Building Bazley's bound for ¹Σ⁺, ³Σ⁺ and ³Π in LiHe₂H⁶⁺ (line, R = 2 bohr)

Two electrons move in the continuum around fixed nuclei: He(1), Li, H and He(2) lie on a line in that order, with spacing R, where R = 2. In atomic units Ĥ = h₁ + h₂ + 1/r₁₂, with h = −∇²/2 − 2/r_He(1) − 3/r_Li − 1/r_H − 2/r_He(2). Energies omit the nuclear repulsion, 2/2 + 3/2 + 6/2 + 2/4 + 6/4 + 4/6 ≈ 8.167. The point group is C∞v, of whose rotations about the z axis only multiples of 45° are used to sort the states. In each of the sectors ¹Σ⁺ (totally symmetric), ³Σ⁺ and ³Π (transforming like x), the levels are E₀ ≤ E₁ ≤ …, with each multiplet counted once. Which configurations carry the lower bound on E₀?

Bounds are rounded outwards (lower ones down, upper ones up). Gaps and percentages come from the printed numbers.

The states of h below −1.82 are counted by the eigenvalues above 1 of its Birman–Schwinger kernel. Expanding that in 1540 Sturmians, with a bound on the rest, shows that eigenvalue number 17 is at most 0.975, so there are only 16: 8×σ + 3×π + δ. Gaussian orbitals |i⟩ approximate those, and π + 4×σ more, marked °, allow for correlation. Bounds on their residuals prove h ≥ Σ eᵢ|i⟩⟨i| − 1.82(1 − P), where P projects on all 22. These are the main ones used below, with their radius about the centre of charge, their mean inverse distance from each kind of centre (which shows where they sit) and their e:

orbital | √⟨r²⟩ | ⟨1/r_He(1)⟩ | ⟨1/r_Li⟩ | ⟨1/r_H⟩ | ⟨1/r_He(2)⟩ | e
1σ | 0.956 | 0.50 | 3.00 | 0.50 | 0.25 | −6.505
2σ | 2.67 | 1.93 | 0.60 | 0.27 | 0.18 | −4.141
3σ | 2.99 | 0.19 | 0.31 | 0.69 | 1.67 | −3.664
4σ | 1.95 | 0.31 | 0.64 | 1.03 | 0.73 | −3.299
1π | 1.8 | 0.47 | 0.84 | 0.44 | 0.24 | −2.934
5σ | 2.3 | 0.83 | 0.86 | 0.35 | 0.21 | −2.646
6σ | 2.2 | 0.36 | 0.67 | 0.79 | 0.51 | −2.404
2π | 2.5 | 0.42 | 0.46 | 0.50 | 0.33 | −2.274
3π | 3.1 | 0.42 | 0.44 | 0.40 | 0.38 | −2.004
7σ | 3.3 | 0.43 | 0.46 | 0.40 | 0.33 | −1.936
1δ | 2.6 | 0.35 | 0.48 | 0.36 | 0.23 | −1.918
4π° | 1.9 | 0.42 | 1.27 | 0.44 | 0.28 | −1.591
9σ° | 3.3 | 0.41 | 0.76 | 0.58 | 1.70 | −1.278
11σ° | 2.1 | 0.34 | 1.12 | 1.51 | 0.46 | −1.070
12σ° | 2.5 | 0.31 | 1.48 | 0.86 | 0.94 | −0.504

Without repulsion a configuration has its bare energy, the sum of its e. A state with an electron outside P is only known to lie above −6.505 − 1.82 = −8.325, a ceiling on every bound from these orbitals. Bazley's projection restores part of the repulsion: by Cauchy–Schwarz, 1/r₁₂ is at least the operator that is (Q r₁₂ Q)⁻¹ on a set Q of configurations and 0 elsewhere, so that replacement lowers every level. A bound is set either by an eigenvalue of the matrix inside Q or by something left outside. Q starts from the lowest configuration. Each later step adds the lowest one outside if that holds the bound down, and otherwise the one that gains most at that step. The first few give a certificate: with their bare energies D on a diagonal and a rounded matrix M ≥ Q r₁₂ Q, completing squares in D + M⁻¹ − x leaves as many negative ones as there are eigenvalues below x. That is done with the exact M⁻¹ and shown rounded, without terms under 0.0005, and rounding M and x can leave it a little below the table's row for the same configurations. The conclusions use each table's last row, and not these short certificates.

¹Σ⁺ has 12·13/2 (σ⊗σ) + 4·5/2 (π⊗π) + 1·2/2 (δ⊗δ) = 89 configurations. From above, 256 correlated Gaussians give −11.2974, which leaves 1.7126 to recover from bare (1σ)².

added to Q | its bare energy | bound set by | E₀ ≥ | recovered
(1σ)² | −6.505 − 6.505 = −13.010 | Q's matrix | −11.645 | 79.7%
1σ 5σ | −6.505 − 2.646 = −9.151 | Q's matrix | −11.623 | 81.0%
1σ 2σ | −6.505 − 4.141 = −10.646 | Q's matrix | −11.611 | 81.7%
1σ 11σ° | −6.505 − 1.070 = −7.575 | Q's matrix | −11.602 | 82.2%
1σ 12σ° | −6.505 − 0.504 = −7.009 | Q's matrix | −11.590 | 82.9%
1σ 7σ | −6.505 − 1.936 = −8.441 | Q's matrix | −11.578 | 83.6%
1σ 9σ° | −6.505 − 1.278 = −7.783 | Q's matrix | −11.561 | 84.6%
all 89 |  | Q's matrix | −11.467 | 90.1%

For the first three, with x = −11.613:

rows of M | rows of M⁻¹, to four decimals | diagonal of D + M⁻¹ − x
0.733  −0.159  −0.109 | 1.4110  0.1457  0.1016 | 0.0140
−0.159  1.755  −0.309 | 0.1457  0.6011  0.1030 | 3.0631
−0.109  −0.309  1.957 | 0.1016  0.1030  0.5329 | 1.4999

The quadratic form is about 3.063(v₂ + 0.048v₁ + 0.034v₃)² + 1.496(v₃ + 0.065v₁)² + 0.0008v₁². Outside Q nothing is below 1σ 3σ at −10.169, so E₀ ≥ −11.613, against the table's −11.611.

³Σ⁺ has 12·11/2 (σ⊗σ) + 4·3/2 (π⊗π) = 72 configurations. From above, 256 correlated Gaussians give −10.0994, which leaves 0.5466 to recover from bare 1σ 2σ.

added to Q | its bare energy | bound set by | E₀ ≥ | recovered
1σ 2σ | −6.505 − 4.141 = −10.646 | 1σ 3σ | −10.169 | 87.3%
1σ 3σ | −6.505 − 3.664 = −10.169 | Q's matrix | −10.145 | 91.7%
1σ 5σ | −6.505 − 2.646 = −9.151 | Q's matrix | −10.139 | 92.8%
1σ 7σ | −6.505 − 1.936 = −8.441 | Q's matrix | −10.135 | 93.5%
1σ 6σ | −6.505 − 2.404 = −8.909 | Q's matrix | −10.133 | 93.9%
2σ 4σ | −4.141 − 3.299 = −7.440 | Q's matrix | −10.131 | 94.2%
2σ 6σ | −4.141 − 2.404 = −6.545 | Q's matrix | −10.128 | 94.8%
all 72 |  | Q's matrix | −10.117 | 96.8%

For the first three, with x = −10.139:

rows of M | rows of M⁻¹, to four decimals | diagonal of D + M⁻¹ − x
1.995  −0.002  −0.265 | 0.5112  0.0007  0.0747 | 0.0042
−0.002  3.636  −0.021 | 0.0007  0.2750  0.0033 | 0.2450
−0.265  −0.021  1.814 | 0.0747  0.0033  0.5622 | 1.5502

The quadratic form is about 1.550(v₃ + 0.048v₁ + 0.002v₂)² + 0.245(v₂ + 0.002v₁)² + 0.0006v₁². Outside Q nothing is below 1σ 4σ at −9.804, so E₀ ≥ −10.139.

³Π has 12·4 (σ⊗π) + 4·1 (π⊗δ) = 52 configurations. From above, 256 correlated Gaussians give −8.7483, which leaves 0.6907 to recover from bare 1σ 1π.

added to Q | its bare energy | bound set by | E₀ ≥ | recovered
1σ 1π | −6.505 − 2.934 = −9.439 | Q's matrix | −8.817 | 90.1%
1σ 4π° | −6.505 − 1.591 = −8.096 | Q's matrix | −8.801 | 92.4%
1σ 3π | −6.505 − 2.004 = −8.509 | Q's matrix | −8.790 | 94.0%
1π 5σ | −2.934 − 2.646 = −5.580 | Q's matrix | −8.787 | 94.4%
5σ 4π° | −2.646 − 1.591 = −4.237 | Q's matrix | −8.785 | 94.7%
1π 1δ | −2.934 − 1.918 = −4.852 | Q's matrix | −8.784 | 94.8%
5σ 3π | −2.646 − 2.004 = −4.650 | Q's matrix | −8.783 | 95.0%
all 52 |  | Q's matrix | −8.771 | 96.7%

For the first three, with x = −8.791:

rows of M | rows of M⁻¹, to four decimals | diagonal of D + M⁻¹ − x
1.607  −0.353  −0.354 | 0.6869  0.1828  0.1109 | 0.0389
−0.353  1.635  −0.509 | 0.1828  0.6940  0.1379 | 1.3890
−0.354  −0.509  3.032 | 0.1109  0.1379  0.3659 | 0.6479

The quadratic form is about 1.389(v₂ + 0.132v₁ + 0.099v₃)² + 0.634(v₃ + 0.146v₁)² + 0.0012v₁². Outside Q nothing is below 1σ 2π at −8.779, so E₀ ≥ −8.791, against the table's −8.790.

Taking out of the full Q every configuration with an orbital of one symmetry lowers the bounds by:

orbitals | ¹Σ⁺ | ³Σ⁺ | ³Π
σ | 1.543 (to bare (1σ)²) | 0.529 (to bare 1σ 2σ) | 0.668 (to bare 1σ 1π)
π | 0.029 | 0.001 | 0.668 (to bare 1σ 1π)
δ | under 0.001 | unused | 0.002

The full bounds took 17 s. In the vector that attains each (uncertified), the slack comes from the projected repulsion and from replacing h by e. Those two parts reach from the unrounded bound up to that vector's own true energy, and so need not add up to the gap to the Gaussians' upper bound. That gap is also given relative to the ionization energy (the ion's ground energy, from a separate trial function, less this level's upper bound: −6.503 + 11.297 = 4.794 for ¹Σ⁺, −6.503 + 10.099 = 3.596 for ³Σ⁺, −6.503 + 8.748 = 2.245 for ³Π).

sector | leading weights | true − projected repulsion | ⟨h₁ + h₂⟩ − bare | gap
¹Σ⁺ | (1σ)² 0.979, 1σ 2σ 0.0062, 1σ 4σ 0.0041 | 1.6563 − 1.4673 = 0.1890 | 0.0101 | 0.1696 (3.5%)
³Σ⁺ | 1σ 2σ 0.993, 1σ 5σ 0.0033, 1σ 4σ 0.0010 | 0.5290 − 0.5186 = 0.0104 | 0.0091 | 0.0176 (0.49%)
³Π | 1σ 1π 0.959, 1σ 3π 0.023, 1σ 4π° 0.014 | 0.6411 − 0.6230 = 0.0181 | 0.0210 | 0.0227 (1.0%)